Four protons in the 0h11/2 shell with an attraction in J = 10 pairs alone: bounds on the ground state

Four protons occupy one j = 11/2 orbit, a finite basis of 12 states. In MeV,
H = −n₁₀,
where n_J counts the pairs of angular momentum J = 0, 2, …, 10. The lowest level thus has as many J = 10 pairs as its quantum numbers permit. Bound E, the lowest of the 33 levels with any total spin I.

After allowing for any numerical error, bounds are rounded outwards (lower ones down, upper ones up), and the certificate's collected terms down. Gaps and percentages come from the printed numbers.

⟨H⟩ depends only on the mean n_J ≥ 0, so minimizing it under any conditions that every state obeys bounds E from below. There are 4·3/2 = 6 pairs, so E ≥ 6·(−1) = −6. That minimum has n₁₀ = 6.

The square of the rank-k multipole operator (k = 1, …, 11) can't be negative. Recoupled into pairs, it is G_k = 4 + 2 Σ R_k(J) n_J ≥ 0, with R_k(J) = −12{11/2 11/2 J; 11/2 11/2 k} (a 6j symbol). With v particles unpaired (the seniority), the quasi-spin Casimir gives n₀ = (4 − v)(10 − v)/24. The levels divide into 1 with v = 0, 5 with v = 2 and 27 with v = 4, so n₀ ≤ 5/3.

Of these 12 inequalities the minimum violates two. Each step imposes the violated one that raises the bound most. Bounds come from the unrounded minima.
1. G₃ = 4 − (6006 n₀ + 3198 n₂ − 1058 n₄ − 2730 n₆ + 294 n₈ + 2574 n₁₀)/3003 is −8/7 there. Imposing G₃ ≥ 0 gives E ≥ −5.36, at n₆ = 11/17 and n₁₀ = 91/17. In its place, G₄ (which was −1.7) would give −5.42.
2. G₄ = 4 + (6006 n₀ + 1614 n₂ − 2593 n₄ − 525 n₆ + 2373 n₈ − 2871 n₁₀)/3003 is −16/13 there. Imposing G₄ ≥ 0 gives E ≥ −4.86, at n₆ ≈ 0.272, n₈ ≈ 0.873 and n₁₀ ≈ 4.86.
Now all 12 hold. For a certificate, subtract the conditions with rounded multipliers, collect terms, and give all 6 pairs the lowest coefficient:
H ≥ H − 0.387 G₃ − 0.404 G₄
≥ −3.164 − 0.034 n₀ + 0.194 n₂ + 0.212 n₄ − 0.282 n₆ − 0.282 n₈ − 0.283 n₁₀
≥ −3.164 − 6·0.283 ≥ −4.87. The unrounded certificate, which isn't printed, proves the stronger −4.86.
Leaving out one group at a time, the linear program falls to −5.42 without the odd-rank G_k and to −5.36 without the even-rank G_k, and can spare seniority.

Trial states in this sector bound E from above. The one of seniority 0, with n_J ≈ 1.67, 0.33, 0.60, 0.87, 1.13, 1.40, gives E ≤ −1.39. The best vector in 33 determinants (10 ms), with n_J ≈ 0, 0, 0, 0.55, 1.70, 3.75, gives E ≤ −3.749. The best vector's excess of 1.121 MeV over −4.87 comes from the certificate's terms (multiplier times value in the unrounded state), led by 0.404·1.66 for G₄ (60%) and 0.387·1.12 for G₃ (39%). The other 1% is rounding and smaller terms.

For O of the form a†a†a† (T1) or a†a†a (T2), the three-body terms of O†O + OO† ≥ 0 cancel, which leaves 28 matrix conditions on the n_J, of size ≤ 6. Step 2 violates seven, above all T2 at rank 5/2. That one implies 102 n₀ + 72 n₂ + 25 n₄ + 38 n₆ + 191 n₈ − 83 n₁₀ ≥ 0, where step 2 has −226, and this cut alone gives −4.19. With all 28, a minimum (uncertified) has n_J ≈ 0.00, 0.00, 0.02, 0.52, 1.62, 3.84.
conditions | E ≥ | gap | time
sum rules | −6.00 | 122% | <1 ms
linear program | −4.86 | 60% | <1 ms
+ T1 | −4.86 | 60% | 20 ms
+ T2 | −3.841 | 5.0% | 50 ms
Gaps to the upper bound are shares of the 1.840 MeV of binding below −1.909, the mean energy of all states. So −3.841 ≤ E ≤ −3.749 MeV, with the lower bound from the T2 row, whose own certificate isn't printed.

Adding ⟨H⟩ ≤ −3.74 and extremizing each n_J encloses its mean in the true lowest state.
J | linear program | + T1, T2
0 | 0.00 to 0.84 | 0.00 to 0.09
2 | 0.00 to 1.45 | 0.00 to 0.13
4 | 0.00 to 1.73 | 0.00 to 0.31
6 | 0.00 to 2.25 | 0.40 to 0.74
8 | 0.00 to 2.26 | 1.48 to 1.80
10 | 3.74 to 4.86 | 3.74 to 3.85
An average state has n₁₀ = 21/11, so the lowest one has at least 1.9 times as many J = 10 pairs.